Kerr modes with frequency doubling on a bow tie

The a are boson annihilation operators, with no limit on the numbers n = a†a. Enclose the lowest eigenvalue E₀ of
  (a) H = −2a₁†a₁ − 4a₂†a₂ − 2a₄†a₄ − 2a₅†a₅ + 2a₁†²a₁² + a₂†²a₂² + 2a₃†²a₃² + a₄†²a₄² + a₅†²a₅² − (4a₁ + 4a₂ + 4a₃ + 4a₂†²a₁ + 2a₃†²a₁ + 4a₃†²a₂ + 2a₄†²a₃ + 2a₅†²a₃ + 3a₅†²a₄ + h.c.)
  (b) H = 4a₁†a₁ + 4a₂†a₂ + 2a₃†a₃ + 4a₄†a₄ + 4a₅†a₅ + 3a₁†²a₁² + 3a₂†²a₂² + 3a₃†²a₃² + 3a₄†²a₄² + 3a₅†²a₅² − (8a₁ + 8a₂ + 2a₃ + 8a₄ + 8a₅ + 2a₂†²a₁ + 4a₃†²a₁ + 4a₃†²a₂ + 4a₄†²a₃ + 4a₅†²a₃ + 2a₅†²a₄ + h.c.)
  (c) H = a₁†a₁ + a₂†a₂ − 4a₃†a₃ + 2a₄†a₄ + 2a₅†a₅ + a₁†²a₁² + a₂†²a₂² + a₃†²a₃² + 3a₄†²a₄² + 3a₅†²a₅² − (12a₁ + 12a₂ + 6a₃ + 12a₄ + 12a₅ + 3a₂†²a₁ + a₃†²a₁ + a₃†²a₂ + a₄†²a₃ + a₅†²a₃ + 4a₅†²a₄ + h.c.)

Bounds are rounded outwards (lower ones down, upper ones up). Percentages come from the rounded numbers as printed.

(a) With |A|² = A†A, put each term that changes the n's into a square:
  (2/3)|6a₁ − a₂²|² = 24a₁†a₁ + (2/3)a₂†²a₂² − (4a₂†²a₁ + h.c.)
  (1/3)|6a₁ − a₃²|² = 12a₁†a₁ + (1/3)a₃†²a₃² − (2a₃†²a₁ + h.c.)
  |4a₂ − a₃²|² = 16a₂†a₂ + a₃†²a₃² − (4a₃†²a₂ + h.c.)
  (1/2)|4a₃ − a₄²|² = 8a₃†a₃ + (1/2)a₄†²a₄² − (2a₄†²a₃ + h.c.)
  (1/3)|6a₃ − a₅²|² = 12a₃†a₃ + (1/3)a₅†²a₅² − (2a₅†²a₃ + h.c.)
  (1/2)|6a₄ − a₅²|² = 18a₄†a₄ + (1/2)a₅†²a₅² − (3a₅†²a₄ + h.c.)
  (4/3)|−3 + a₁|² = 12 + (4/3)a₁†a₁ − (4a₁ + h.c.)
  (2/3)|−6 + a₂|² = 24 + (2/3)a₂†a₂ − (4a₂ + h.c.)
  |−4 + a₃|² = 16 + a₃†a₃ − (4a₃ + h.c.)
Since a†²a² = n(n − 1), what is left is −52 and a function of each whole number n:
  2n₁(n₁ − 1) − (118/3)n₁ ≥ −640/3, at n₁ = 10
  (1/3)n₂(n₂ − 1) − (62/3)n₂ ≥ −992/3, at n₂ = 31
  (2/3)n₃(n₃ − 1) − 21n₃ ≥ −176, at n₃ = 16
  (1/2)n₄(n₄ − 1) − 20n₄ ≥ −210, at n₄ = 20
  (1/6)n₅(n₅ − 1) − 2n₅ ≥ −7, at n₅ = 6
The squares are nonnegative, so adding all this gives E₀ ≥ −989.

For an upper bound, take coherent states with α = (3.2, 4.8, 4.2, 4.2, 4.6), which replace each a and a† by its α. Then ⟨H⟩ = −2·10.24 − 4·23.04 − 2·17.64 − 2·21.16 + 2·104.8576 + 530.8416 + 2·311.1696 + 311.1696 + 447.7456 − 8·3.2 − 8·4.8 − 8·4.2 − 8·73.728 − 4·56.448 − 8·84.672 − 4·74.088 − 4·88.872 − 6·88.872 = −844.0928.

Hence −989 ≤ E₀ ≤ −844.0928, a gap of 17% of the trial energy's depth below the vacuum (at 0).

(b) Take
  |2a₁ − a₂²|² = 4a₁†a₁ + a₂†²a₂² − (2a₂†²a₁ + h.c.)
  |4a₁ − a₃²|² = 16a₁†a₁ + a₃†²a₃² − (4a₃†²a₁ + h.c.)
  |4a₂ − a₃²|² = 16a₂†a₂ + a₃†²a₃² − (4a₃†²a₂ + h.c.)
  (2/3)|3a₃ − 2a₄²|² = 6a₃†a₃ + (8/3)a₄†²a₄² − (4a₄†²a₃ + h.c.)
  2|2a₃ − a₅²|² = 8a₃†a₃ + 2a₅†²a₅² − (4a₅†²a₃ + h.c.)
  |2a₄ − a₅²|² = 4a₄†a₄ + a₅†²a₅² − (2a₅†²a₄ + h.c.)
  4|−2 + a₁|² = 16 + 4a₁†a₁ − (8a₁ + h.c.)
  4|−2 + a₂|² = 16 + 4a₂†a₂ − (8a₂ + h.c.)
  (2/3)|−3 + a₃|² = 6 + (2/3)a₃†a₃ − (2a₃ + h.c.)
  (4/5)|−5 + 2a₄|² = 20 + (16/5)a₄†a₄ − (8a₄ + h.c.)
  4|−2 + a₅|² = 16 + 4a₅†a₅ − (8a₅ + h.c.)
What is left is −74 and
  3n₁(n₁ − 1) − 20n₁ ≥ −44, at n₁ = 4
  2n₂(n₂ − 1) − 16n₂ ≥ −40, at n₂ = 4
  n₃(n₃ − 1) − (38/3)n₃ ≥ −140/3, at n₃ = 7
  (1/3)n₄(n₄ − 1) − (16/5)n₄ ≥ −28/3, at n₄ = 5
  nothing on site 5
So E₀ ≥ −214.

For an upper bound, take coherent states with α = (1.8, 2, 2.6, 2, 2.2). Then ⟨H⟩ = 4·3.24 + 4·4 + 2·6.76 + 4·4 + 4·4.84 + 3·10.4976 + 3·16 + 3·45.6976 + 3·16 + 3·23.4256 − 16·1.8 − 16·2 − 4·2.6 − 16·2 − 16·2.2 − 4·7.2 − 8·12.168 − 8·13.52 − 8·10.4 − 8·12.584 − 4·9.68 = −182.5936.

Hence −214 ≤ E₀ ≤ −182.5936, a gap of 17% of the trial energy's depth below the vacuum (at 0).

(c) Take
  (3/4)|4a₁ − a₂²|² = 12a₁†a₁ + (3/4)a₂†²a₂² − (3a₂†²a₁ + h.c.)
  (1/3)|3a₁ − a₃²|² = 3a₁†a₁ + (1/3)a₃†²a₃² − (a₃†²a₁ + h.c.)
  (1/3)|3a₂ − a₃²|² = 3a₂†a₂ + (1/3)a₃†²a₃² − (a₃†²a₂ + h.c.)
  |a₃ − a₄²|² = a₃†a₃ + a₄†²a₄² − (a₄†²a₃ + h.c.)
  (1/6)|3a₃ − 2a₅²|² = (3/2)a₃†a₃ + (2/3)a₅†²a₅² − (a₅†²a₃ + h.c.)
  2|2a₄ − a₅²|² = 8a₄†a₄ + 2a₅†²a₅² − (4a₅†²a₄ + h.c.)
  4|−3 + a₁|² = 36 + 4a₁†a₁ − (12a₁ + h.c.)
  (6/7)|−7 + 2a₂|² = 42 + (24/7)a₂†a₂ − (12a₂ + h.c.)
  (3/2)|−4 + a₃|² = 24 + (3/2)a₃†a₃ − (6a₃ + h.c.)
  6|−2 + a₄|² = 24 + 6a₄†a₄ − (12a₄ + h.c.)
  (6/5)|−5 + 2a₅|² = 30 + (24/5)a₅†a₅ − (12a₅ + h.c.)
What is left is −156 and
  n₁(n₁ − 1) − 18n₁ ≥ −90, at n₁ = 9
  (1/4)n₂(n₂ − 1) − (38/7)n₂ ≥ −451/14, at n₂ = 11
  (1/3)n₃(n₃ − 1) − 8n₃ ≥ −52, at n₃ = 12
  2n₄(n₄ − 1) − 12n₄ ≥ −24, at n₄ = 3
  (1/3)n₅(n₅ − 1) − (14/5)n₅ ≥ −22/3, at n₅ = 5
So E₀ ≥ −361.5477.

For an upper bound, take coherent states with α = (3, 3.4, 3.2, 1.8, 2). Then ⟨H⟩ = 9 + 11.56 − 4·10.24 + 2·3.24 + 2·4 + 81 + 133.6336 + 104.8576 + 3·10.4976 + 3·16 − 24·3 − 24·3.4 − 12·3.2 − 24·1.8 − 24·2 − 6·34.68 − 2·30.72 − 2·34.816 − 2·10.368 − 2·12.8 − 8·7.2 = −333.224.

Hence −361.5477 ≤ E₀ ≤ −333.224, a gap of 8.5% of the trial energy's depth below the vacuum (at 0).